Testing the harmonic approximation for an oscillator with a non-polynomial term in two dimensions

(a) A particle in two dimensions has H = −∇² + V with V = 4r² + 4/√(1 + r²) (ħ²/2m = 1). E₀ is its lowest energy. Let C be the estimate of E₀ from the harmonic approximation at the minimum of V. Prove or refute the claim E₀ ≥ C.
(b) As in (a), with V = 9r² + 4/√(1 + r²).

Bounds are rounded outwards (lower ones down, upper ones up), and in the proof C is rounded towards E₀. Gaps and percentages come from the rounded numbers as printed.

(a) The ground state has no node, so work among radial states. Here ∇²ψ = ψ″ + ψ′/r, with weight r. Put y = 1/√(1 + r²) ∈ (0, 1], so that y′ = −ry³, r² = 1/y² − 1 and V = 4/y² − 4 + 4y.

V is least at r = 0, where V ≈ 4 + 2r², a 2-dimensional oscillator. So C = 4 + 2√2 < 6.83.

For real W(r), integrating ‖ψ′ + Wψ‖² by parts gives H = A†A + U, with A = d/dr + W and U = V + div W − W², where div W = W′ + W/r. As A†A ≥ 0, E₀ ≥ inf U, and a number lies under U if the difference can be written with no negative term. With W = ar, U = (4 − a²)/y² + a² + 2a − 4 + 4y, and inf U is largest near a = 1.73. For W = 5r/3,
  div W = 10/3 and W² = 25/(9y²) − 25/9
  U = 11/(9y²) + 19/9 + 4y
  y²(U − 43/6) = 11/9 − 91y²/18 + 4y³ = (y − 5/6)²(29/18 + 4y) + (67/648 − 5y/54) ≥ 0
so E₀ ≥ 43/6 > 7.16. That exceeds C, so the claim is true here.

Upper bound. The mean energy of any trial state is at least E₀. Take ψ = φ = y⁴, so that ψ′/φ = −4ry². Averaging over the normalized φ², ⟨yⁿ⁺²⟩/⟨yⁿ⟩ = (n + 6)/(n + 8) and ⟨y⟩ = 6/7 (a ratio of beta functions), so ⟨1/y²⟩ = 3/2, ⟨y⟩ = 6/7, ⟨y²⟩ = 3/4 and ⟨y⁴⟩ = 3/5. Then
  kinetic = ⟨16y² − 16y⁴⟩ = 12 − 48/5 = 12/5
  potential = ⟨4/y² − 4 + 4y⟩ = 6 − 4 + 24/7 = 38/7
and E₀ ≤ 12/5 + 38/7 = 274/35 < 7.83.

So 7.16 ≤ E₀ ≤ 7.83, a gap of 20% of the zero-point energy (3.35). Numerically (uncertified) E₀ ≈ 7.346. On the same scale the lower bound misses it by 5.6%, and the upper by 14%. C ≈ 6.828 lies below the numerical E₀ by 15% of that scale.

(b) Put y = 1/√(1 + r²) ∈ (0, 1], so that y′ = −ry³, r² = 1/y² − 1 and V = 9/y² − 9 + 4y.

V is least at r = 0, where V ≈ 4 + 7r², a 2-dimensional oscillator. So C = 4 + 2√7 < 9.30.

With W = ar, U = (9 − a²)/y² + a² + 2a − 9 + 4y, and inf U is largest near a = 2.78. For W = 11r/4,
  div W = 11/2 and W² = 121/(16y²) − 121/16
  U = 23/(16y²) + 65/16 + 4y
  y²(U − 377/40) = 23/16 − 429y²/80 + 4y³ = 4y(y − 7/8)² + (131/80)(y − 245/262)² + 47/8384 ≥ 0
so E₀ ≥ 377/40 > 9.42. That exceeds C, so the claim is true here.

Upper bound. Take ψ = φ = y⁵, so that ψ′/φ = −5ry². Averaging over the normalized φ², ⟨yⁿ⁺²⟩/⟨yⁿ⟩ = (n + 8)/(n + 10) and ⟨y⟩ = 8/9 (a ratio of beta functions), so ⟨1/y²⟩ = 4/3, ⟨y⟩ = 8/9, ⟨y²⟩ = 4/5 and ⟨y⁴⟩ = 2/3. Then
  kinetic = ⟨25y² − 25y⁴⟩ = 20 − 50/3 = 10/3
  potential = ⟨9/y² − 9 + 4y⟩ = 12 − 9 + 32/9 = 59/9
and E₀ ≤ 10/3 + 59/9 = 89/9 < 9.89.

So 9.42 ≤ E₀ ≤ 9.89, a gap of 8.5% of the zero-point energy (5.52). Numerically (uncertified) E₀ ≈ 9.518. On the same scale the lower bound misses it by 1.8%, and the upper by 6.7%. C ≈ 9.292 lies below the numerical E₀ by 4.1% of that scale.